Where the heavier nuclei go in HeH₄⁵⁺ as a piece of the triangular lattice

Sites 1–5 are fixed in the xy plane at (0,1), (1,0), (1,2), (3,2) and (5,2), with x in units of 0.8 and y in units of 0.8√3. Arrangement I has He on 1; II has He on 2; III has He on 3; IV has He on 4; V has He on 5. The other sites hold protons. An electron in ℝ³ has H = −½Δ − Σ Zᵢ/rᵢ in atomic units, Zᵢ being the 5 charges and rᵢ its distances to them. How do I, II, III, IV and V rank by the ground energy E, and by E + U with the nuclear repulsion U?

Bounds are rounded outwards (lower ones down, upper ones up). Differences and the percentage come from the printed bounds.

First, each one's point group, its repulsion, and the upper bound from an atomic orbital exp(−Zᵢrᵢ) on the best site:
I (Cs): U = 6/1.6 + 3/√7.68 + 2/3.2 + 3/√17.92 is in [6.166215, 6.166216]. Site 1 feels the potential 2/1.6 + 1/2.77 + 1/4.23 ≈ 1.85, and gives E ≤ −3.83.
II (Cs): U = 5/1.6 + 3/√7.68 + 3/3.2 + 3/√17.92 is in [5.853715, 5.853716]. Site 2 feels the potential 1/1.6 + 1/2.77 + 1/3.2 + 1/4.23 ≈ 1.53, and gives E ≤ −3.53.
III (Cs): U = 6/1.6 + 3/√7.68 + 3/3.2 + 2/√17.92 is in [6.242487, 6.242488]. Site 3 feels the potential 2/1.6 + 1/2.77 + 1/3.2 ≈ 1.92, and gives E ≤ −3.91.
IV (Cs): U = 6/1.6 + 3/√7.68 + 3/3.2 + 2/√17.92 is in [6.242487, 6.242488]. Site 4 feels the potential 2/1.6 + 1/2.77 + 1/3.2 ≈ 1.92, and gives E ≤ −3.91.
V (Cs): U = 5/1.6 + 2/√7.68 + 3/3.2 + 4/√17.92 is in [5.729099, 5.729100]. Site 5 feels the potential 1/1.6 + 1/3.2 + 2/4.23 ≈ 1.41, and gives E ≤ −3.40.

By Lieb's monotonicity theorem, E can't fall if none of the 10 distances shrinks. No matching of equal nuclei does that for any two of I, II, III, IV and V.

Write E = −k²/2. Relative to −½Δ + k²/2, each k/rᵢ has the eigenvalue 1/n on the nth shell of Sturmians (hydrogen orbitals with exponent k) about its site. Raising these to 1/(N+1) past shell N can only strengthen the attraction, and dropping them only weaken it, so finite matrices enclose E (Birman–Schwinger). The table has these enclosures, and how many of the 10 pairs they order.
N | I | II | III | IV | V | by E | by E+U | time
2 | [−5.59, −2.62] | [−5.58, −2.41] | [−5.59, −2.63] | [−5.59, −2.59] | [−5.58, −2.36] | 0 | 0 | 0.1 s
4 | [−4.31, −3.37] | [−4.14, −3.03] | [−4.32, −3.44] | [−4.31, −3.40] | [−4.12, −2.88] | 0 | 0 | 0.1 s
6 | [−4.04, −3.64] | [−3.79, −3.34] | [−4.08, −3.79] | [−4.06, −3.76] | [−3.71, −3.20] | 2 | 0 | 0.3 s
8 | [−3.96, −3.78] | [−3.69, −3.48] | [−4.02, −3.88] | [−4.00, −3.86] | [−3.59, −3.34] | 6 | 0 | 1.2 s
11 | [−3.922, −3.849] | [−3.639, −3.553] | [−3.991, −3.934] | [−3.968, −3.909] | [−3.53, −3.42] | 8 | 0 | 10 s

N = 11 leaves open I/IV, III/IV in E, and I/II, I/III, I/IV, I/V, II/III, II/IV, II/V, III/IV, III/V, IV/V in E + U. The ground state is invariant under its point group, and the same shells give a floor ρ under the second invariant level. So an invariant Gaussian trial function with variance σ² has Temple's E ≥ ⟨H⟩ − σ²/(ρ − ⟨H⟩).
I: 410 functions (17 s) give E ≤ ⟨H⟩ ≤ −3.894283 and σ² ≤ 0.000129; with ρ = −2.86, E(I) ≥ −3.894283 − 0.000129/1.034283 ≥ −3.89441.
II: 410 functions (15 s) give E ≤ ⟨H⟩ ≤ −3.604534 and σ² ≤ 0.000132; with ρ = −2.9, E(II) ≥ −3.604534 − 0.000132/0.704534 ≥ −3.60473.
III: 410 functions (15 s) give E ≤ ⟨H⟩ ≤ −3.9686811 and σ² ≤ 0.000121; with ρ = −2.76, E(III) ≥ −3.9686811 − 0.000121/1.2086811 ≥ −3.96879.
IV: 410 functions (14 s) give E ≤ ⟨H⟩ ≤ −3.944974 and σ² ≤ 0.000136; with ρ = −2.89, E(IV) ≥ −3.944974 − 0.000136/1.054974 ≥ −3.94511.
V: 410 functions (14 s) give E ≤ ⟨H⟩ ≤ −3.484356 and σ² ≤ 0.000106; with ρ = −2.89, E(V) ≥ −3.484356 − 0.000106/0.594356 ≥ −3.48454.

With the best bounds above, the differences in E are IV − III in [0.02357, 0.02382], I − IV in [0.05056, 0.05083], II − I in [0.28955, 0.28988] and V − II in [0.11999, 0.12038]. So III < IV < I < II < V. The widest enclosure is 0.040% of the least difference between III and V, 0.4841411. The differences in E + U are II − V in [0.00424, 0.00463], I − II in [0.02262, 0.02295], III − I in [0.00176, 0.00201] and IV − III in [0.02357, 0.02382]. So V < II < I < III < IV.